Ground-state bootstrap of a soft mode with three components

On the whole of ℝ³, with ħ = 1, H = ½(p_x² + p_y² + p_z²) + V and
  V = −0.25(x² + y² + z²) + 0.25(x² + y² + z²)² − xyz.
Bound the ground energy E₀ on both sides.

Bounds, including derived ones, are rounded outwards (lower ones down, upper ones up). Widths and growth factors come from the printed numbers, and keep two significant digits.

Expanded, V = 0.25x⁴ + 0.5x²y² + 0.5x²z² + 0.25y⁴ + 0.5y²z² + 0.25z⁴ − xyz − 0.25x² − 0.25y² − 0.25z². The ground state is invariant under (y, z) → (−y, −z), (x, z) → (−x, −z), (y, z) → (z, y) and (x, y) → (y, x). The partial derivatives of V are
  V_x = x³ + xy² + xz² − yz − 0.5x
  V_y = x²y + y³ + yz² − xz − 0.5y
  V_z = x²z + y²z + z³ − xy − 0.5z
Stationarity, ⟨[H, O]⟩ = 0, gives
  O = xp_x: ⟨p_x²⟩ = ⟨x⁴⟩ + ⟨x²y²⟩ + ⟨x²z²⟩ − ⟨xyz⟩ − 0.5⟨x²⟩
So E₀ = ⟨ε⟩, with ε = 0.75x⁴ + 1.5x²y² + 1.5x²z² + 0.75y⁴ + 1.5y²z² + 0.75z⁴ − 2.5xyz − 0.5x² − 0.5y² − 0.5z².

Every state has ⟨O†O⟩ ≥ 0, and the ground state also has ⟨O†[H, O]⟩ ≥ 0, as O cannot lower its energy. For O = ∂_x + W, with a polynomial W, these are ⟨P⟩ ≥ 0 and ⟨N⟩ ≥ 0, where
  P = xV_x + W² − W_x, N = ½V_xx − 2WV_x + 0.5|∇W|², and likewise in the other variables.

From below:
  O = ∂_x + x − 0.3yz: P₁ = x⁴ + x²y² + x²z² + 0.09y²z² − 1.6xyz + 0.5x² − 1
  O = ∂_y + y − 0.3xz: P₂ = x²y² + 0.09x²z² + y⁴ + y²z² − 1.6xyz + 0.5y² − 1
  O = ∂_z + z − 0.3xy: P₃ = 0.09x²y² + x²z² + y²z² + z⁴ − 1.6xyz + 0.5z² − 1
  ε − 0.5P₁ − 0.5P₂ − 0.5P₃ = 0.25x⁴ + 0.455x²y² + 0.455x²z² + 0.25y⁴ + 0.455y²z² + 0.25z⁴ − 0.1xyz − 0.75x² − 0.75y² − 0.75z² + 1.5
This equals 0.85 + Σ vᵀGv, where the positive pivots of G's Gaussian elimination show that it is a sum of squares:
  v = (z², y², x², 1), G = [0.25, 0.1925, 0.2275, −0.375; 0.1925, 0.25, 0.2275, −0.375; 0.2275, 0.2275, 0.25, −0.395; −0.375, −0.375, −0.395, 0.65], pivots ≈ 0.25, 0.10, 0.016, 0.0089
  v = (yz, x), G = [0.07, −0.05; −0.05, 0.04], pivots ≈ 0.070, 0.0043
Hence E₀ ≥ 0.85.

From above:
  O = ∂_x + 1.9x: N₄ = −3.8x⁴ − 3.8x²y² − 3.8x²z² + 3.8xyz + 3.4x² + 0.5y² + 0.5z² + 1.555
  O = ∂_y + 1.9y: N₅ = −3.8x²y² − 3.8y⁴ − 3.8y²z² + 3.8xyz + 0.5x² + 3.4y² + 0.5z² + 1.555
  O = ∂_z + 1.9z: N₆ = −3.8x²z² − 3.8y²z² − 3.8z⁴ + 3.8xyz + 0.5x² + 0.5y² + 3.4z² + 1.555
  −ε − 0.23N₄ − 0.23N₅ − 0.23N₆ = 0.124x⁴ + 0.248x²y² + 0.248x²z² + 0.124y⁴ + 0.248y²z² + 0.124z⁴ − 0.122xyz − 0.512x² − 0.512y² − 0.512z² − 1.07295
This equals −1.7 + Σ vᵀGv:
  v = (y² + z², x², 1), G = [0.124, 0.105, −0.27; 0.105, 0.124, −0.256; −0.27, −0.256, 0.62705], pivots ≈ 0.12, 0.035, 0.018
  v = (xz, y), G = [0.038, −0.0305; −0.0305, 0.028], pivots ≈ 0.038, 0.0035
  v = (xy, z), G = [0.038, −0.0305; −0.0305, 0.028], pivots ≈ 0.038, 0.0035
Hence E₀ ≤ 1.7.

Give weight 1 to x, y and z and weight 2 to each momentum. Both conditions, for all O up to a total weight, and stationarity, for products of two such O, form a semidefinite program in the moments. Its least and greatest ⟨H⟩ bound E₀, and its duals are checked exactly. The width between the bounds is relative to the zero-point energy, E₀ − min V ≈ 1.39.

constraints | free moments | lower | upper | width | seconds
⟨V⟩ with position moments only | 4 | −0.1946 | none | — | 0.02
weight 2, without ⟨O†[H, O]⟩ ≥ 0 | 4 | 0.89 | none | — | 0.03
weight 2 (13 operators) | 5 | 0.89 | 1.66 | 0.55 | 0.05
weight 3 (32 operators) | 11 | 1.1863 | 1.261 | 0.054 | 0.1
weight 4 (71 operators) | 20 | 1.193349 | 1.1948 | 0.0010 | 0.3
weight 5 (140 operators) | 37 | 1.19339199 | 1.1933949 | 2.1×10⁻⁶ | 0.9
weight 6 (259 operators) | 60 | 1.19339209 | 1.19339212 | 2.2×10⁻⁸ | 4

Trial states give E₀ ≤ 1.220 (Hartree product) and E₀ ≤ 1.19339210 (24 oscillator states a variable). The bootstrap's upper bound passes the first at weight 4.

With constraints left out at weight 4, each bound's distance from the opposite end of the best interval, [1.19339209, 1.19339210], grows by the factor in brackets:

restriction | lower | upper
no product of two momenta | 1.19296 (×10) | 1.1953 (×1.4)
no O above weight 2 mixes variables | 1.156 (×870) | 1.40 (×150)
no O above weight 2 mixes three variables | 1.193332 (×1.4) | 1.1984 (×3.6)
⟨O†O⟩ only without momenta | 1.00 (×4500) | 1.33 (×97)
⟨O†O⟩ only to weight 3 | 1.1898 (×83) | 1.222 (×20)

The same constraints bound other means. The further columns are uncertified.

mean of | certified at weight 4 | a loose optimum at weight 2, without ⟨O†[H, O]⟩ ≥ 0 | Hartree product state
x² | [0.4282, 0.4299] | 0.54 | 0.42
x²y² | [0.1716, 0.1732] | 0.29 | 0.17
x⁴ | [0.5044, 0.5072] | 0.29 | 0.47
p_x² | [0.60541, 0.60595] | 0.50 | 0.61

O = x + 0.14yz − 0.05x³ − 0.04xy² − 0.04xz² has zero mean, ⟨O[H, O]⟩ ≤ 0.4192 and ⟨O²⟩ ≥ 0.3655, so E₁ − E₀ ≤ 1.147 (diagonalization gives 1.140). The variance of x is at least 0.428, so the dipole sum rule makes its polarizability at least 4 × 0.428² ≥ 0.732. The harmonic approximation min V + ½Σω, with min V ≈ −0.195 and ω ≈ 1.10, 1.10, 1.27, gives 1.54, which is provably too high.